Stark shift of methylhydrazine at 80 kV/cm

Treat methylhydrazine (SMILES CNN), with the dihedral C–N–N–(lone pair) near 65°, as a rigid rotor with principal axes a, b and c, ignoring nuclear spin and any torsion or inversion (whose tunnelling can average away a component of a real dipole). Its calculated dipole (B3LYP/def2-SVPD) is 0.1 D along the a axis, 0.13 D along the b axis and 0.23 D along the c axis. With no angular momentum about the field, a state is a function of the field's direction n = (x, y, z) in the frame (a, b, c). In GHz, with its rounded rotational constants, a coupling of 0.5034 per D·kV/cm and L = −i n×∇ on the unit sphere,

H = 37.4 L_x² + 9.69 L_y² + 8.44 L_z² − 4.03x − 5.24y − 9.26z.

Bound its lowest eigenvalue E, and how well 80 kV/cm orients the dipole. All claims are about this model, not about experiment.

Bounds, including derived ones and any figure marked "at least", are rounded outwards (lower ones down, upper ones up), and the field term's minimum is rounded down. Gaps and percentages come from the printed bounds.

The field term alone gives E ≥ −11.3775. To use the kinetic energy, take Barta's bound E ≥ min Hψ/ψ with ψ = exp(k·n). The linear part of this local energy is (18.13k_x − 4.03)x + (45.84k_y − 5.24)y + (47.09k_z − 9.26)z, and the rest is −37.4(n×k)_x² − 9.69(n×k)_y² − 8.44(n×k)_z². Cancelling the linear part, with k ≈ (0.222, 0.114, 0.197), proves E ≥ −2.37. The better choice k = (0.18, 0.103, 0.178) has

Hψ/ψ ≈ −0.767x − 0.518y − 0.878z − 0.397x² + 0.313xy + 0.621xz − 1.458y² + 1.371yz − 0.711z².

Add 1.87(x² + y² + z² − 1), which is zero, and complete the squares:

1.473(x + 0.1062y + 0.2107z − 0.2601)² + 0.3949(y + 1.653z − 0.5533)² + 0.01511(z + 0.1948)² − 2.091.

Done in exact fractions, this gives E ≥ −2.10.

From above, k = (0.21, 0.112, 0.193) has |⟨n⟩| = coth 2|k| − 1/(2|k|) = 0.1993413, with |k| = 0.3064196, and energy (0.1993413/0.3064196)(9.065·0.21² + 22.92·0.112² + 23.545·0.193² − 4.03·0.21 − 5.24·0.112 − 9.26·0.193). Hence E ≤ −1.0773.

For a convergent ladder, keep the spherical harmonics up to J, and within the rest replace the field term by its minimum, about −11.3775. That lowers H and leaves only shell J + 1 coupled; higher shells lie above 8.44(J + 2)(J + 3) − 11.3775. At J = 0 the coupled levels solve E = −4.03²/[3(6.75 − E)] − 5.24²/[3(34.46 − E)] − 9.26²/[3(35.71 − E)], and the bound is the least of all these.

J | lower | Ritz (upper) | gap/|E| | time
0 | −1.7 | 0 | 157% | 5 ms
1 | −1.082 | −1.070 | 1.1% | 7 ms
2 | −1.080457 | −1.080435 | 0.0020% | 7 ms
3 | −1.0804547 | −1.0804546 | 9.3×10⁻⁶% | 7 ms

So the exponentials miss E by 94% from below and 0.29% from above, and the ladder passes them at J = 0 and J = 2. Second-order perturbation theory, −(4.03²/18.13 + 5.24²/45.84 + 9.26²/47.09)/3 = −1.1052, is too low by at least 0.024. Harmonic libration about the field, with quanta 14.61 and 27.74, gives half their sum less 11.3775, or 9.798, too high by at least 10. Taken alone, the dipole along a gives [−0.29509, −0.29508], the dipole along b gives [−0.19910, −0.19909] and the dipole along c gives [−0.60187, −0.60186]; their sum is too low by at least 0.015.

E is concave in the field, and its slope against the relative field is −√(4.03² + 5.24² + 9.26²)⟨cos⟩, for the angle between dipole and field. At 79.2 and 80.8 kV/cm it is at least −1.05942 and −1.1017, against at most −1.08045 midway. So (−1.05942 + 1.08045)/0.01 ≤ √(4.03² + 5.24² + 9.26²)⟨cos⟩ ≤ (−1.08045 + 1.1017)/0.01, and for methylhydrazine ⟨cos⟩ lies in [0.1848, 0.1868]. The last Ritz state has ⟨n⟩ = (0.139, 0.073, 0.126), uncertified, for a dipole along (0.354, 0.461, 0.814). The next eigenvalue of this H, 18.13 above E without a field, lies in [17.94425, 17.94427] by the last row's matrices, which is 19.0247 to 19.0248 above it.

Gaps and ratios use the printed bounds unless stated. Intermediate decimals and uncertified values are each rounded from full precision, but the libration estimate uses the printed ones. The comparisons with E use the table's best bounds, which are tighter than the worked exponentials'.